Two qubits with antisymmetric exchange, and one mode with transverse coupling

With Pauli matrices X, Y, Z and an untruncated oscillator a, in units of a's quantum,
H = 0.5(Z₁ + Z₂) + X₁Z₂ − Z₁X₂ + a†a + 0.8(X₁ − X₂)(a + a†).
Bound the ground energy E from below, by sums of squares and by constraints on the ground state's moments.

Bounds are rounded outwards (lower ones down, upper ones up). Gaps and percentages come from the printed numbers, unless stated otherwise.

H is real. A Ritz state with up to 16 quanta gives E ≤ −3.4277094, which is S ≈ 1.19 below the uncoupled level at −2.236. Dropping the square A†A with A = 0.8(X₁ − X₂) + a leaves −1.28 + 0.5(Z₁ + Z₂) + 1.28X₁X₂ + X₁Z₂ − Z₁X₂, so E ≥ −3.8566, a gap of 0.36 S.

Any other squares A†A may be dropped too, if what remains acts on the qubits alone. Letting A combine a, a† and qubit operators of the same symmetry gives −3.4449, closing 96% of that gap. Further terms in A, the best pair first, with the runners-up in brackets:
X₁a and X₁a†: −3.42871, 99.8% closed (in their place, the pair with X₂a would reach about −3.42871 and that with X₁X₂a −3.42997).

Pruned and rounded, such a certificate is H = R + Σ Qᵢⱼvᵢ†vⱼ, with Q positive semidefinite and given by its lower triangle:
v = (X₁, iY₁, X₂, Z₂, X₁X₂, iX₁Y₂, iY₁X₂, Z₁X₂, a, a†),
Q = [0.706; −0.28, 0.213; −0.693, 0.262, 0.686; 0.104, −0.168, −0.085, 0.179; −0.06, 0.097, 0.049, −0.102, 0.06; 0.385, −0.29, −0.361, 0.231, −0.133, 0.401; 0.203, −0.153, −0.19, 0.122, −0.07, 0.21, 0.113; −0.143, 0.231, 0.117, −0.243, 0.14, −0.318, −0.168, 0.337; 0.687, −0.113, −0.698, −0.103, 0.059, 0.155, 0.082, 0.142, 0.934; 0.113, −0.113, −0.102, 0.103, −0.059, 0.155, 0.082, −0.142, 0, 0.066].
Expanding reproduces H's terms with oscillators, here up to adjoints:
X₁a: 0.687 + 0.113 = 0.8
X₂a: −0.698 − 0.102 = −0.8
a†a: 0.934 + 0.066 = 1
iY₁a: 0.113 − 0.113 = 0
Z₂a: −0.103 + 0.103 = 0
X₁X₂a: 0.059 − 0.059 = 0
iX₁Y₂a: −0.155 + 0.155 = 0
iY₁X₂a: −0.082 + 0.082 = 0
Z₁X₂a: 0.142 − 0.142 = 0
What remains is R = −2.761 + 0.238X₁ − 0.434Z₁ + 0.426X₂ + 0.234Z₂ + 0.462X₁X₂ + 0.07X₁Z₂ + 0.244Y₁Y₂ − 0.4Z₁X₂ − 0.42Z₁Z₂, whose lowest eigenvalue gives E ≥ −3.483. This short version closes 87% of the first gap.

Allowing every A that is linear in the oscillator is the same as minimizing ⟨H⟩ over moments of degree 2 with all ⟨A†A⟩ ≥ 0, and gives −3.42784. An eigenstate also has ⟨[H, O]⟩ = 0, which that optimum violates. Of the most violated cases, these four gain most, with shares from unrounded bounds:
[H, Y₁Y₂a] = −0.8i(Y₁Z₂ − Z₁Y₂) − i(X₁Y₂a + Y₁X₂a) − Y₁Y₂a − 1.6i(Y₁Z₂a² + Y₁Z₂a†a − Z₁Y₂a² − Z₁Y₂a†a) has the mean 0.0064. Imposed alone, it closes 3.5% of what is left.
[H, Z₁Z₂a] = −0.8i(Y₁Z₂ − Z₁Y₂) − 2i(Y₁a − Y₂a) − Z₁Z₂a − 1.6i(Y₁Z₂a² + Y₁Z₂a†a − Z₁Y₂a² − Z₁Y₂a†a) has the mean 0.0060. Imposed alone, it closes 2.8% of what is left.
[H, X₁Z₂a] = −0.8Z₂ + 0.8iX₁Y₂ − X₁Z₂a + iY₁Z₂a + 1.6i(X₁Y₂a² + X₁Y₂a†a) has the mean −0.0018. Imposed alone, it closes under 1% of what is left.
[H, Z₁X₂a] = 0.8Z₁ − 0.8iY₁X₂ − Z₁X₂a + iZ₁Y₂a − 1.6i(Y₁X₂a² + Y₁X₂a†a) has the mean 0.0018. Imposed alone, it closes under 1% of what is left.
A ground state has ⟨O†[H, O]⟩ ≥ 0 as well, since O cannot lower its energy. One case limits the fourth moment:
O = a²: ⟨1.6(X₁a†²a − X₂a†²a) + 2a†²a²⟩ ≤ 0.

In the table O runs over the products whose commutator fits the degree, and ⟨Oᵢ†[H, Oⱼ]⟩ is a positive matrix. A row keeps the bound from a subset of its constraints if that came out higher.
constraints | moments | lower bound | gap/S | time
degree 2: squares | 51 | −3.42784 | 1.1e-4 | 10 ms
and [H, O] | 51 | −3.427723 | 1.1e-5 | 10 ms
and O†[H, O] | 51 | −3.427722 | 1.1e-5 | 30 ms
degree 4: squares alone | 125 | −3.42784 | 1.1e-4 | 50 ms
and O†[H, O] for O = a² | 125 | −3.427752 | 3.6e-5 | 50 ms
and [H, O] | 125 | −3.4277185 | 7.6e-6 | 50 ms
and O†[H, O] | 125 | −3.4277185* | 7.6e-6 | 0.2 s
*Proved, but the solver was too inaccurate to tell whether these constraints give more.
Squares of degree 4 alone gain nothing, as their quartic terms cannot cancel. The solver's residuals are bounded with the ground state's ‖aᵏψ‖ ≤ 1.6ᵏ, which follows from taking those powers for O. Maximizing ⟨H⟩ under the last row's constraints gives E ≤ −3.427634 with no trial state.

With ⟨H⟩ held below the Ritz bound, the sixth row encloses these moments of the equal mixture of ground states:
moment | first row's optimum (uncertified) | proved
⟨Z₁⟩ | −0.485 | [−0.4852, −0.4850]
⟨Z₂⟩ | −0.485 | [−0.4852, −0.4850]
⟨X₁Z₂⟩ | −0.534 | [−0.5342, −0.5341]
⟨Z₁X₂⟩ | 0.534 | [0.5341, 0.5342]
⟨X₁a⟩ | −1.139 | [−1.1388, −1.1386]
⟨X₂a⟩ | 1.139 | [1.1386, 1.1388]
⟨a²⟩ | 1.822 | [1.8217, 1.8220]
⟨a†a⟩ | 1.769 | [1.7692, 1.7696]